Handy–Bessis bounds for the potential 0.5/r + 2r³ (three dimensions, ℓ = 1)

A particle in three dimensions has H = p² + V(r), with V = 0.5/r + 2r³ and ħ = 2m = 1. Its angular momentum is ℓ = 1. Bound the lowest level of this sector, E₀.

Bounds, including derived ones, are rounded outwards (lower ones down, upper ones up). Widths and widening factors come from the printed numbers.

The reduced radial function u obeys −u″ + Uu = Eu, with U = 2r⁻² + 0.5r⁻¹ + 2r³, and vanishes at the origin like r². The lowest state has no node, so μₜ = ∫rᵗ Gu dr, with G = r², are the moments of a positive measure. For a test function Gh, (H − E)Gh = GR with
  R = −h″ − 4r⁻¹h′ + (2r³ + 0.5r⁻¹ − E)h.
At E = E₀, ∫GRu dr = 0. Taking h = rᵗ gives
  2μₜ₊₃ − Eμₜ + 0.5μₜ₋₁ − t(t + 3)μₜ₋₂ = 0
With μ₀ = 1, in terms of E, μ₁, μ₋₁ and μ₂,
  μ₃ = 0.5E − 0.25μ₋₁
  μ₄ = −0.25 + 0.5Eμ₁ + 2μ₋₁
  μ₅ = 5 − 0.25μ₁ + 0.5Eμ₂
  μ₆ = 0.25E² + 9μ₁ − 0.125Eμ₋₁ − 0.25μ₂

Their Hankel matrix must be positive, also when weighted by r⁻¹. For instance,
  μ₁μ₃ − μ₂² = 0.5Eμ₁ − 0.25μ₁μ₋₁ − μ₂² ≥ 0
  μ₂μ₄ − μ₃² = (−4E² − 4μ₂ + 4Eμ₋₁ + 8Eμ₁μ₂ + 32μ₂μ₋₁ − μ₋₁²)/16 ≥ 0
Where that fails, some h has R > 0, which the integral above forbids at E₀. At E = 7,
  h = r³ + 50r² − 220r + 246
  h′ = 3r² + 100r − 220
  h″ = 6r + 100
  R = 2r⁶ + 100r⁵ − 440r⁴ + 485r³ − 349.5r² + 1547r − 2332 + 1003r⁻¹
R is positive for r > 0, with minimum 14 at r ≈ 0.956. As h > 0 too, the local energy E + R/h exceeds E, and E₀ > 7 (Barta).
At E = 11,
  h = r⁵ + 200r⁴ − 1200r³ + 2200r² − 750r − 886
  h′ = 5r⁴ + 800r³ − 3600r² + 4400r − 750
  h″ = 20r³ + 2400r² − 7200r + 4400
  R = 2r⁸ + 400r⁷ − 2400r⁶ + 4389r⁵ − 3699.5r⁴ + 11488r³ − 30400r² + 30950r − 12629 + 2557r⁻¹
R is positive for r > 0, with minimum 19 at r ≈ 1.47. Here h changes sign at r ≈ 1.75. Kept only where h < 0, so that hR < 0, the test function is a trial state of energy below E, so E₀ < 11.
The table has the best bounds found as more moments are used, each with an exactly checked h. Diagonalization guides the search for E. The interval's width is relative to the first excitation energy in this sector, E₁ − E₀ ≈ 8.65.

moments up to | matrix size | E₀ | width | seconds
r⁴ | 3 | ≥ 1.2 | — | 0.01
r⁶ | 4 | ≥ 7.3 | — | 0.02
r⁸ | 5 | [8.29, 10.2] | 0.22 | 0.02
r¹⁰ | 6 | [8.41, 8.75] | 0.039 | 0.03
r¹² | 7 | [8.669, 8.75] | 0.0094 | 0.03
r¹⁴ | 8 | [8.677, 8.6891] | 0.0014 | 0.04
r¹⁶ | 9 | [8.6848, 8.6866] | 2.1×10⁻⁴ | 0.05
r²⁰ | 11 | [8.68549, 8.685554] | 7.4×10⁻⁶ | 0.08
r²⁴ | 13 | [8.6855412, 8.68554320] | 2.3×10⁻⁷ | 0.1

With moments up to r¹⁰: leaving out the matrix weighted by r⁻¹ widens the interval to [8.38, 8.75], by a factor of 1.09. Any positive factor may multiply both the measure and the test function, which changes the recursion. With moments up to r¹⁰, and factors scaled to the diagonalized state's size:

factor | E₀ | width
exp(−r) | [8.63, 8.88] | 0.029
exp(−2r) | [8.59, 8.74] | 0.017
exp(−6r) | [8.43, 8.75] | 0.037
exp(−0.4r²) | [8.677, 8.724] | 0.0054
exp(−r²) | [8.6849, 8.6875] | 3.0×10⁻⁴
exp(−2r²) | [−39.5, 8.83] | 5.6

With the factor exp(−r²),
  R = −h″ + (4r − 4r⁻¹)h′ + (2r³ − 4r² + 10 + 0.5r⁻¹ − E)h
  2μₜ₊₃ − 4μₜ₊₂ + [2(2t + 5) − E]μₜ + 0.5μₜ₋₁ − t(t + 3)μₜ₋₂ = 0
At E = 8.67,
  h = r⁵ − 5.5r⁴ + 5r³ + 3.8r² + 4.3r + 39
  h′ = 5r⁴ − 22r³ + 15r² + 7.6r + 4.3
  h″ = 20r³ − 66r² + 30r + 7.6
  R = 2r⁸ − 15r⁷ + 32r⁶ + 8.93r⁵ − 101.415r⁴ + 84.7r³ + 35.954r² − 65.181r + 16.02 + 2.3r⁻¹
R is positive for r > 0, with minimum 0.034 at r ≈ 1.35. Also h > 0, so E₀ > 8.67.
At E = 8.8,
  h = r³ − 1.8r² − 1.3r − 6.4
  h′ = 3r² − 3.6r − 1.3
  h″ = 6r − 3.6
  R = 2r⁶ − 7.6r⁵ + 4.6r⁴ + 5.6r³ + 9.54r² − 25.66r + 9.67 + 2r⁻¹
R is positive for r > 0, with minimum 0.14 at r ≈ 0.971. Here h changes sign at r ≈ 2.97, so E₀ < 8.8.

moments up to | E₀ with this factor | width | seconds
r⁴ | ≥ 8.24 | — | 0.01
r⁶ | [8.33, 8.76] | 0.050 | 0.02
r⁸ | [8.673, 8.708] | 0.0040 | 0.02
r¹⁰ | [8.6849, 8.6875] | 3.0×10⁻⁴ | 0.03
r¹² | [8.68538, 8.685570] | 2.2×10⁻⁵ | 0.03
r¹⁴ | [8.6855415, 8.685558] | 1.9×10⁻⁶ | 0.07
r¹⁶ | [8.6855417, 8.68554284] | 1.3×10⁻⁷ | 0.07

Let E* be the lowest level for ℓ = 2. With test functions r³ exp(−r²) h,
  R = −h″ + (4r − 6r⁻¹)h′ + (2r³ − 4r² + 14 + 0.5r⁻¹ − E)h
  2μₜ₊₃ − 4μₜ₊₂ + [2(2t + 7) − E]μₜ + 0.5μₜ₋₁ − t(t + 5)μₜ₋₂ = 0
  μ₃ = −7 + 0.5E − 0.25μ₋₁ + 2μ₂
  μ₄ = −14.25 + E − 9μ₁ + 0.5Eμ₁ + 2.5μ₋₁ + 4μ₂
  μ₅ = −21.5 + 2E − 18.25μ₁ + Eμ₁ + 5μ₋₁ − 3μ₂ + 0.5Eμ₂
At E = 11.9,
  h = r + 100
  h′ = 1
  h″ = 0
  R = 2r⁴ + 196r³ − 400r² + 6.1r + 210.5 + 44r⁻¹
R is positive for r > 0, with minimum 11 at r ≈ 1.36. Also h > 0, so E* > 11.9.
At E = 12.55,
  h = r³ − 1.6r² − r − 7.5
  h′ = 3r² − 3.2r − 1
  h″ = 6r − 3.2
  R = 2r⁶ − 7.2r⁵ + 4.4r⁴ + 2.45r³ + 15.38r² − 30.25r + 11.025 + 2.25r⁻¹
R is positive for r > 0, with minimum 0.037 at r ≈ 1.05. Here h changes sign at r ≈ 2.86, so E* < 12.55.
Moments up to r¹⁶ put E* in [12.4987299, 12.49873132], and E* − E₀ in [3.81318706, 3.81318962].